Densest packings on the square lattice that avoid given separations

The infinite square lattice consists of the integer points (x, y), with metric R² = x² + y². Each site has an occupation n = 0 or 1. Pairs fall into symmetry classes, and no two particles may form a pair of an excluded class.

class | R² | example | pairs per site
2 | 2 | (0,0) to (1,1) | 2
4 | 5 | (0,0) to (2,1) | 4
5 | 8 | (0,0) to (2,2) | 2
6 | 9 | (0,0) to (3,0) | 2
9 | 16 | (−3,0) to (1,0) | 2

Bound the greatest density θ of this hard-core gas, over all configurations, when the excluded classes are {4, 5}, {2, 4, 5}, {2, 4, 5, 6} or {2, 4, 5, 6, 9}.

An inequality that holds in every state of a small cluster can be averaged over all the cluster's symmetry images. That makes it a linear constraint on θ = ⟨n⟩ and on each class's P = ⟨nᵢnⱼ⟩ in any configuration, periodic or not. Below, a, b, c, … are the values on a cluster's sites, in order, and brackets give the classes of their pairs.

Excluding {4, 5}.
On the pair a (0,0), b (2,1) [excluded], ⟨(1−a)(1−b)⟩ = 1 − 2θ ≥ 0. Hence θ ≤ 1/2.
On the 5-site cluster a (1,2), b (0,0), c (2,2), d (0,1), e (2,0) [ab, bc, cd, de, ea excluded], one of a ≠ b, b ≠ c, c ≠ d, d ≠ e, e ≠ a must fail. Their failure rates obey 5(1 − 2θ) ≥ 1, or 2 − 5θ ≥ 0. Hence θ ≤ 2/5.
On a (−1,−1), b (0,0), c (1,0), d (0,1), e (2,2) [ac, ad, be, ce, de excluded; ab, cd in a further class 2, with R² = 2], ⟨a(1−b)(1−e) + (1−a)(1−c)(1−d)(1−e)⟩ = 1 − 3θ ≥ 0. Hence θ ≤ 1/3.
With particles only where y ≡ 0 mod 3 (3-site cell), θ = 1/3 is attained.

Excluding {2, 4, 5}. The bound θ ≤ 1/3 still holds.
With the same packing, θ = 1/3 is attained.

Excluding {2, 4, 5, 6}.
On a (0,0), b (1,0), c (0,1), d (3,1), e (1,3) [bc, bd, be, cd, ce, de excluded; ab, ac in a further class 1, with R² = 1; ad, ae in a further class 7, with R² = 10], the integer N = b+c+d+e−a has ⟨N⟩ = 3θ and ⟨N²⟩ = 5θ − 4P₁ − 4P₇, so N(N−1) ≥ 0 gives θ − 2P₁ − 2P₇ ≥ 0. On a (0,−1), b (1,−1), c (−1,0), d (2,0), e (−1,1), f (2,1), g (0,2), k (1,2) [ac, ad, ae, af, ag, bc, bd, be, bf, bk, cd, cg, ck, dg, dk, ef, eg, ek, fg, fk excluded; ab, ce, df, gk in 1; ak, bg, cf, de in 7], N = a+b+c+d+e+f+g+k has ⟨N⟩ = 8θ and ⟨N²⟩ = 8θ + 8P₁ + 8P₇, so (N−1)(N−2) ≥ 0 gives 1 − 8θ + 4P₁ + 4P₇ ≥ 0. Adding these two with weights 2 and 1 cancels P₁ and P₇ and leaves 1 − 6θ ≥ 0. Hence θ ≤ 1/6.
With particles only where 3x + y ≡ 0 mod 6 (6-site cell), θ = 1/6 is attained.

Excluding {2, 4, 5, 6, 9}.
On a cluster of 22 sites, optimized weights (not listed), checked on all 437 allowed states, give 18 − 115θ ≥ 0. Hence θ ≤ 18/115.
With particles only at (−1,0), (0,0), (1,0), (4,1), (4,2), (4,3), with periods (6,−2), (2,6) (40-site 2√10×2√10 cell), θ = 3/20, which is 3/460 short.

excluded classes | sites in the largest cluster that the bound uses | upper bound | packing's density | gap relative to that density
{4, 5} | 5 | 1/3 | 1/3 | 0
{2, 4, 5} | 5 | 1/3 | 1/3 | 0
{2, 4, 5, 6} | 8 | 1/6 | 1/6 | 0
{2, 4, 5, 6, 9} | 22 | 18/115 | 3/20 | 4.3%